A Delsarte–Yudin test of orthogonal simplices with 2, 2 and 5 vertices as a ground state of 1/r² on S⁵

N = 9 classical particles lie on the unit sphere in ℝ⁶, and r is the chord between two. The energy E sums 1/r² over all 36 pairs, and E₀ is its minimum. The candidate is the vertices of regular simplices of 2, 2 and 5 points, centred at 0 in mutually orthogonal subspaces.

Bounds are rounded outwards (lower ones down, upper ones up). Unlike other decimals, differences from a bound (also as percentages) use its printed value.

The simplices contain 2 pairs with inner product −1 and 10 pairs with inner product −1/4, and the other 24 pairs are orthogonal.

With t = x·y = 1 − r²/2, a pair has f(t) = 1/(2 − 2t). The zonal polynomials of S⁵ are P₁ = t, P₂ = (6t² − 1)/5, P₃ = (8t³ − 3t)/5, P₄ = (80t⁴ − 48t² + 3)/35, … Decimals are calculated from unrounded values, and then rounded.
t | partners n (mean) | f | P₂ | P₃ | P₄
−1 | 4/9 | 1/4 | 1 | −1 | 1
−1/4 | 20/9 | 2/5 | −1/8 | 1/8 | 1/112
0 | 16/3 | 1/2 | −1/5 | 0 | 3/35
So E/N = ½ Σ n f = 11/6. The candidate's structure factors S_k = 1 + Σ n P_k are S₁ = 0, S₂ = 1/10, S₃ = 5/6, S₄ = 269/140, so it's a 1-design. Any configuration's S_k are sums of squares, and for h = Σ c_k P_k,
2E/N = 9c₀ − h(1) + Σ n (f − h) + Σ_(k≥1) c_k S_k.
A bound needs h ≤ f and c₁, c₂, … ≥ 0.

Interpolating f at its own −1, −1/4, −1/4, 0, 0 gives Newton coefficients 1/4, 1/5, 4/25, 4/25, 4/25, and h = 71/120 + (13/20) P₁ + (293/600) P₂ + (1/4) P₃ + (7/100) P₄. It proves E₀/N ≥ 1.6375, and misses the candidate by (c₂S₂ + c₃S₃ + c₄S₄)/2 ≈ 0.196.

In an ideal 2-design, the 8 partners would have Σt = −1, Σt² = 1/2. Radau quadrature puts them at −1 and the root of 14t + 1, with weights 0.46, 7.54. The divided differences of f at −1, −1/14, −1/14 are
order 0: 1/4, 7/15, 7/15
order 1: 7/30, 98/225
order 2: 49/225
Newton's products expand as
t + 1 = 1 + P₁
(t + 1)(t + 1/14) = 5/21 + (15/14) P₁ + (5/6) P₂
So h = 289/540 + (7/15) P₁ + (49/270) P₂. The slack f − h = (49/225)(t + 1)(t + 1/14)²/(1 − t) is nonnegative on [−1, 1). Hence E₀/N ≥ (9c₀ − h(1))/2 = (9 × 289/540 − 71/60)/2, and
1.8166 ≤ E₀/N ≤ 1.8334.

These bounds differ by 0.0168, which is 2.0% of the 0.833 saved over random positions. Of the slack, 27.8% comes from t = −1/4, 17.8% from t = 0 and 54.4% from S₂. The best of 100 numerical descents has the candidate's energy, to 0.01% of the gap, so its optimality is left open here.

Lower degrees give 1.777 (degree 1, contacts at −0.125).